Frustrating spins 1/2 on a heptagonal bipyramid

All 9 sites have spin s = 1/2. H = Σ J Sᵢ·Sⱼ over 21 bonds:
J = 4 on 2–8, 2–9, 5–8, 5–9, 6–8, 6–9
J = 3 on 1–2, 2–3, 4–5, 6–7
J = x on 1–7, 1–8, 1–9, 3–4, 3–8, 3–9, 4–8, 4–9, 5–6, 7–8, 7–9
As x rises from 0, bound the first point x* at which the ground state's total spin changes.

Bounds are rounded outwards (lower ones down, upper ones up), and the intercepts and slopes of the states' lines are rounded up. Percentages come from the printed bounds.

Write H = A + xB. For x ≤ 0, Lieb–Mattis applies to the sublattices {1,3,4,7,8,9} and {2,5,6}, of spins 6×1/2 = 3 and 3×1/2 = 3/2, so S = 3/2. Let E be the lowest energy with S = 3/2, and F that of the other 4 sectors. Certified diagonalization (<0.1 s) gives, at x = 0:
S | multiplets | energy ≥ | slope ⟨B⟩ ≤
1/2 | 42 | −12.713 | 0.453
3/2 | 48 | −13.674 | 2.281
5/2 | 27 | −9.390 | 1.740
7/2 | 8 | −2.139 | 2.075
9/2 | 1 | 8.999 | 2.751

Split B into solvable pieces, with S(…) summing spins:
  0.5 S(8,9)·S(1,3,4,7) ≥ −0.5×1×(2 + 1) = −1.5
  0.25 S(1,7,8)² ≥ 0.25×(1/2)×(3/2) = 0.1875; likewise S(1,7,9)², S(3,4,8)² and S(3,4,9)²
  S₅·S₆ ≥ −(1/2)×(1/2 + 1) = −0.75
Pairs in several pieces get their full J: 2×0.5 = 1 on 1–7, 1–8, 4–8 (and pairs equivalent by symmetry). Subtract the squares' s(s+1) terms, 3×0.75 = 2.25. So B ≥ −1.5 + 4×0.1875 − 0.75 − 2.25 = −3.75. By Weyl, F ≥ −12.713 − 3.75x while E's state at x = 0 gives E ≤ −13.673 + 2.281x, so x* ≥ 0.96/6.031 ≥ 0.159.

E and F are concave, so they lie above their chords and below their states' lines ⟨A⟩ + x⟨B⟩. The spin holds while one of E's lines is under F's chords, and has changed once one of F's lines is under E's chords. A coarse scan first finds the spin changed at x = 1.5, so start there.
x = 1.5: E ≥ −10.88 with line −10.494 − 0.256x, and F ≥ −12.726 (S = 1/2) with line −10.687 − 1.358x.
  −13.673 + 2.281x minus F's chord is −0.96 at 0 and 2.4745 at 1.5, so x* ≥ 1.5×0.96/3.4345 ≥ 0.41.
  S = 1/2's line from x = 0, −12.712 + 0.453x, minus E's chord is 0.962 at 0 and −1.1525 at 1.5, so x* ≤ 1.5×0.962/2.1145 ≤ 0.69.
x = 0.5: E ≥ −12.572 with line −13.629 + 2.117x, and F ≥ −12.506 (S = 1/2) with line −12.691 + 0.373x.
  [0, 0.5] is safe: at worst, at 0.5, −12.570 < −12.506.
  −13.629 + 2.117x minus F's chord is −0.0645 at 0.5 and 2.2725 at 1.5, so x* ≥ 0.5 + 1×0.0645/2.337 ≥ 0.527.
  −12.691 + 0.373x minus E's chord is 0.0675 at 0.5 and −1.2515 at 1.5, so x* ≤ 0.5 + 1×0.0675/1.319 ≤ 0.552.
x = 0.56: E ≥ −12.4453 with line −13.6162 + 2.0911x, and F ≥ −12.4836 (S = 1/2) with line −12.6856 + 0.3609x.
  −13.6162 + 2.0911x minus F's chord is −0.06465 at 0.5 and 0.038416 at 0.56, so x* ≥ 0.5 + 0.06×0.06465/0.103066 ≥ 0.5376.
  −12.6856 + 0.3609x minus E's chord is 0.06685 at 0.5 and −0.038196 at 0.56, so x* ≤ 0.5 + 0.06×0.06685/0.105046 ≤ 0.5382.

So 0.5376 ≤ x* ≤ 0.5382. The width is 0.11% of the lower end, and Weyl's bound reached 30% of that end. To first order in x, S = 1/2 would cross at (−12.713 + 13.674)/(2.281 − 0.453) ≈ 0.526. Classical spins start to cant near 0.473. Further diagonalization finds a ground state with S = 1/2 at x = 0.54, 1.5, 3, 4.5, 6, 9, 15 and 30.